A particle in a polyiamond of 20 triangles

·· ·· ·· ▲A ▼B ▲C ·· ··
·· ▼D ▲E ▼F ▲G ▼H ▲I ··
▼J ▲K ▼L ▲M ▼N ▲O ▼P ▲Q
·· ·· ·· ▼R ·· ▼S ▲T ··

These equilateral triangles of side 1 are joined along their common edges. Bound the lowest eigenvalue λ₁ of the continuum −∇² with hard walls. Where is the particle?

Bounds are rounded outwards (lower ones down, upper ones up), and the tabulated levels μ are rounded down. Gaps come from the printed bounds.

The area is 5√3, so Faber–Krahn gives λ₁ ≥ 2.097. Along the three lattice directions, chord lengths ℓ are at most (4, 4, 3) in N; (4, 3, 3) in F, G, L and M; (3, 3, 3) in E and H. Each chord costs at least π²/ℓ², |∇ψ|² is 2/3 of the three squared derivatives' sum, and no triangle, listed or not, has a smaller Σ1/ℓ² than the first, so λ₁ ≥ (2π²/3)(1/16 + 1/16 + 1/9) ≥ 1.553.

Crouzeix–Raviart functions are linear on each triangle and match only at edge midpoints. Their lowest level μ obeys μu = 16u − 4s, where s sums u over the other edges of an edge's two triangles. By Collatz–Wielandt, the largest s/u for any positive u on the 22 inner edges bounds μ from below:

edge | u | s | s/u ≤
AB | 19 | 47 + 17 = 64 | 3.369
AF | 47 | 19 + 64 + 78 = 161 | 3.426
BC | 17 | 19 + 38 = 57 | 3.353
CH | 38 | 17 + 71 + 42 = 130 | 3.422
DE | 36 | 64 + 59 = 123 | 3.417
EF | 64 | 47 + 36 + 59 + 78 = 220 | 3.438
EL | 59 | 36 + 64 + 39 + 63 = 202 | 3.424
FG | 78 | 47 + 64 + 71 + 87 = 269 | 3.449
GH | 71 | 38 + 78 + 87 + 42 = 245 | 3.451
GN | 87 | 78 + 71 + 77 + 74 = 300 | 3.449
HI | 42 | 38 + 71 + 35 = 144 | 3.429
IP | 35 | 42 + 51 + 25 = 118 | 3.372
JK | 12 | 39 | 3.250
KL | 39 | 59 + 12 + 63 = 134 | 3.436
LM | 63 | 59 + 39 + 77 + 41 = 216 | 3.429
MN | 77 | 87 + 63 + 41 + 74 = 265 | 3.442
MR | 41 | 63 + 77 = 140 | 3.415
NO | 74 | 87 + 77 + 51 + 40 = 255 | 3.446
OP | 51 | 35 + 74 + 40 + 25 = 174 | 3.412
OS | 40 | 74 + 51 + 12 = 137 | 3.425
PQ | 25 | 35 + 51 = 86 | 3.440
ST | 12 | 40 | 3.334

So μ ≥ 16 − 4×245/71 = 156/71, from GH. Liu's bound 1/λ₁ ≤ 1/μ + (0.1893h)² allows for what such functions miss on triangles of side h. With h = 1 it gives λ₁ ≥ 2.036. From above, take a continuous piecewise linear ψ with these values on the lattice with h = 1/2, where dots lie on the wall:

                 ·   ·   ·
               ·   6   6   ·
     ·   ·   ·  10  13   9   ·
       ·   4  11  17  17  10   ·
 ·   ·   ·   9  16  18  15   7   ·
   ·   1   4   9  12  12   8   3   ·
     ·   ·   ·   4   ·   4   ·   ·   ·
               ·   ·   ·   1   ·
                 ·       ·   ·   ·

With Σψ² = 2664 and Σψψ′ = 6527 over neighbouring pairs, λ₁ ≤ 32(7992 − 6527)/(7992 + 6527) ≤ 3.229. On finer meshes, the same two methods give:

h | edges | μ | lower | upper | gap/upper | time
1/2 | 104 | 2.647334 | 2.586 | 3.220 | 20% | 10 ms
1/4 | 448 | 2.791 | 2.773 | 2.997 | 7.5% | 20 ms
1/8 | 1856 | 2.8459 | 2.841 | 2.925 | 2.9% | 40 ms
1/16 | 7552 | 2.8674 | 2.866 | 2.899 | 1.1% | 0.4 s (also bounding λ₂ to λ₅)

Given λ₂ ≥ 6.44 from the last mesh, Lehmann–Goerisch with 2193 quartic functions narrows this to 2.88228 ≤ λ₁ ≤ 2.88241.

From the largest down, the probabilities in the best trial state, and in brackets those of the Crouzeix–Raviart eigenvector at h = 1 (both uncertified), are G 21.3% (16.3%), N 15.7% (16.4%), F 12.4% (10.7%), H 10.3% (7.1%), M 6.9% (9.9%), O 6.2% (8.2%), E 6.2% (7.5%), L 5.5% (7.5%), P 3.8% (3.6%), I 3.4% (2.5%), A 2.7% (2.2%), C 2.4% (1.5%) and the other eight together 3.2% (6.6%).